Weighted clusters for the spin-1/2 ring-exchange model on the tetragonal lattice, J = (1, 0.6), K = 0.05

Spins 1/2 sit on the infinite tetragonal lattice (square layers in a simple stack). Its 3D cell has one site (A), and A(1,0,0) is A shifted by (1,0,0) cells. Each cell's three bonds form two symmetry classes:
class 1, J₁ = 1: A–A(1,0,0), A–A(0,1,0) (in a layer, making sheets)
class 2, J₂ = 0.6: A–A(0,0,1) (between layers, making chains)
H = Σ J Sᵢ·Sⱼ + K Σ R counts each bond once, with K = 0.05 and ħ = 1. Each cell has a term R on the ring A–A(0,1,0)–A(1,1,0)–A(1,0,0). It is the cyclic permutation of the four spins plus its inverse. Bound the ground-state energy per site, e.

Bounds are rounded outwards (lower ones down, upper ones up). Unless stated otherwise, gaps and percentages come from the printed numbers.

Let c₁, c₂ be the means of ⟨S·S⟩ over each class and r that of ⟨R⟩ over the rings. Then e = 2c₁ + 0.6 c₂ + 0.05 r. One bond has S·S = −3/4, 1/4 at total spin 0, 1, with levels −0.75, 0.25 in class 1; −0.45, 0.15 in class 2. R lies between −2 and 2. Term by term, e ≥ −2 × 0.75 − 0.45 − 0.1 = −2.0500.

Any state bounds e from above. These repeat a unit along the given cell vectors, perhaps with commuting or disjoint gates on top, so that interval arithmetic can evaluate them on the infinite lattice.
optimized unit | repeated by | e ≤
two unentangled spins | (1,1,0) (1,0,1) (0,1,1) | −0.65 + 10⁻⁶
one 16-site cluster | (2,−1,−1) (1,2,1) (0,2,−2) | −0.7300
one 16-site cluster joined by four 4-site gates | (2,−1,−1) (1,2,1) (0,2,−2) | −0.7585

For Anderson's cluster bound, spread one cell's total couplings, 2 for c₁, 0.6 for c₂ and 0.05 for r, over the matching terms in a cluster, to make an operator W. Averaged over its symmetry copies, ⟨W⟩ = e in the ground state, so e ≥ λ for its lowest eigenvalue λ. The weights can be tuned, and other terms added with weights that cancel over equivalent places, since neither changes that average. These are five of 28 clusters tried with tuned weights, each the best trade-off of bound and simplicity in its size range, except IV, picked as a weaker contrast:
I, A with five of its six neighbours and two further sites: A, A(−1,0,0), A(0,0,1), A(0,0,−1), A(0,1,0), A(0,−1,0), A(−1,1,0), A(−1,−1,0)
II, A with its six neighbours and two further sites: A, A(−1,0,0), A(0,0,1), A(0,0,−1), A(1,0,0), A(0,1,0), A(0,−1,0), A(−1,1,0), A(−1,−1,0)
III, A with its six neighbours and four further sites: A, A(0,0,1), A(0,0,−1), A(1,0,0), A(−1,0,0), A(0,1,0), A(0,−1,0), A(1,1,0), A(1,−1,0), A(−1,1,0), A(−1,−1,0)
IV, a class-1 square with eight of its 16 neighbours: A, A(1,0,0), A(1,1,0), A(0,1,0), A(0,0,1), A(0,0,−1), A(1,0,1), A(1,0,−1), A(0,1,1), A(0,1,−1), A(1,1,1), A(1,1,−1)
V, a class-1 bond with its ten neighbours and four further sites: A, A(1,0,0), A(−1,0,0), A(2,0,0), A(0,0,1), A(0,0,−1), A(1,0,1), A(1,0,−1), A(0,1,0), A(0,−1,0), A(1,1,0), A(1,−1,0), A(−1,1,0), A(−1,−1,0), A(2,1,0), A(2,−1,0)

The table has certified lower bounds on e, with the number of free weights in brackets. The gap is from a row's best bound to the best trial state's energy, relative to 0.7710, that state's depth below the infinite-temperature energy 0.0125.
cluster | sites | bonds by class | equal weights | tuned weights | added pair terms | added four-site terms | gap | seconds
I | 8 | 7+2 | −0.9935 | −0.9176 (3) | −0.9154 (6) | −0.9141 (24) | 20% | 0.2
II | 9 | 8+2 | −0.9576 | −0.8697 (4) | −0.8682 (11) | −0.8674 (76) | 14% | 0.4
III | 11 | 12+2 | −0.9909 | −0.8671 (1) | −0.8663 (3) | −0.8662 (11) | 14% | 0.3
IV | 12 | 12+8 | −0.9820 | −0.9683 (2) | −0.9679 (3) | −0.9675 (15) | 27% | 0.7
V | 16 | 19+4 | −0.9668 | −0.8554 (7) | −0.8403 (19) | not run | 11% | 11
On V, tuned weights close 53% of the gap from −0.9668 and added pair terms 7.2%. The 11 sites of III beat the 12 of IV by 0.1013.

Number the sites of V from 1 to 16. Each row's terms share its weight evenly.
for | terms | equal weight | mean in a ground state of that W | tuned weight
c₁ | 1–2 | 2/19 | −0.261 | 0.42
c₁ | 1–3, 2–4 | 4/19 | −0.227 | 0.43
c₁ | 1–9, 1–10, 2–11, 2–12 | 8/19 | −0.241 | 0.88
c₁ | 3–13, 3–14, 4–15, 4–16 | 8/19 | −0.437 | 0.08
c₁ | 5–7, 6–8 | 4/19 | −0.501 | 0.01
c₁ | 9–11, 10–12 | 4/19 | −0.393 | 0.08
c₁ | 9–13, 10–14, 11–15, 12–16 | 8/19 | −0.449 | 0.1
c₂ | 1–5, 1–6, 2–7, 2–8 | 0.6 | −0.391 | 0.6
r | 1–9–11–2, 10–1–2–12 | 1/60 | 0.047 | 0.02
r | 2–11–15–4, 3–13–9–1, 12–2–4–16, 14–3–1–10 | 1/30 | 0.148 | 0.03
Equal weights let c₁ be −0.501 on 5–7 but −0.227 on the equivalent 1–3. Tuning gives these two terms the weights 0.0050 and 0.22, and both means become −0.339 in a mixture of the tuned W's lowest states. For total Sᶻ = 0, 1, 2, 3, 4, W's lowest levels are −0.8554, −0.8492, −0.8358, −0.8130, −0.7779, and no other sector goes below the least of them. With these rounded weights, interval Cholesky factorization proves W ≥ −0.8554, so e ≥ −0.8554.

That optimum still tells apart operators that the lattice makes equivalent. Added terms equalize the sets (a), (b) and (c) in turn, each the best of up to four tried, using six of the twelve further free weights.
set | added terms | mean just before its turn | weight
(a) | S·S on 1–15, 1–16, 2–13, 2–14 | −0.202 | 0.32
(a) | S·S on 3–11, 3–12, 4–9, 4–10 | −0.282 | −0.14
(a) | S·S on 9–12, 10–11 | −0.282 | −0.13
(a) | S·S on 9–14, 10–13, 11–16, 12–15 | −0.280 | −0.05
(b) | S·S on 1–11, 1–12, 2–9, 2–10 | 0.233 | −0.56
(b) | S·S on 1–13, 1–14, 2–15, 2–16 | 0.232 | 0.31
(b) | S·S on 3–9, 3–10, 4–11, 4–12 | 0.239 | 0.25
(c) | S·S on 5–11, 5–12, 6–11, 6–12, 7–9, 7–10, 8–9, 8–10 | −0.324 | −0.07
(c) | S·S on 5–13, 5–14, 6–13, 6–14, 7–15, 7–16, 8–15, 8–16 | −0.303 | 0.07
The ten earlier weights are now 0.44, 0.53, 0.92, 0.07, 0.03, −0.04, 0.05, 0.6, 0.02, 0.03. With this rounding, W ≥ −0.8412, so e ≥ −0.8412, a gain of 0.0142. With unrounded weights, the three steps bring 87%, 6% and 7% of the gain. The table's −0.8403 comes from a separate certificate, with all 19 free weights tuned to seven decimals.

The best lower bound is the table's entry for V with added pair terms, whose certificate isn't printed. So −0.8403 ≤ e ≤ −0.7585, which is 0.1085 to 0.1903 below the unentangled state's −0.65. Diagonalizing 16 sites with periods (2,−1,−1) (1,2,1) (0,2,−2) gives an uncertified −0.8430, which the lower bound rules out for the infinite lattice.
uncertified mean | optimum of cluster V | best trial state | difference × coefficient in e
c₁ | −0.3368 | −0.3189 | 0.0358
c₂ | −0.2895 | −0.2110 | 0.0471
r | 0.1404 | 0.1176 | −0.0011
The last column adds up to 0.0818, which is cluster V's gap.

Retuning cluster III, without added terms, at other values of K gives these bounds, beside its uncertified means:
K | e ≥ | c₁ | c₂ | r
−0.55 | −1.2237 | −0.33 | −0.14 | 0.88
−0.35 | −1.0598 | −0.34 | −0.18 | 0.74
−0.15 | −0.9330 | −0.36 | −0.24 | 0.50
0.25 | −0.8979 | −0.30 | −0.30 | −0.42
0.45 | −1.0390 | −0.23 | −0.19 | −1.02
0.85 | −1.5608 | −0.15 | −0.13 | −1.39
Used as a trial state at another K, the original ground state has energy e + (r)(K − 0.05), which can't be below that row's bound. Since e ≤ −0.7585, K = 0.25 gives r ≥ (−0.8979 + 0.7585)/0.2 ≥ −0.697 and K = −0.35 gives r ≤ (−1.0598 + 0.7585)/(−0.4) ≤ 0.754.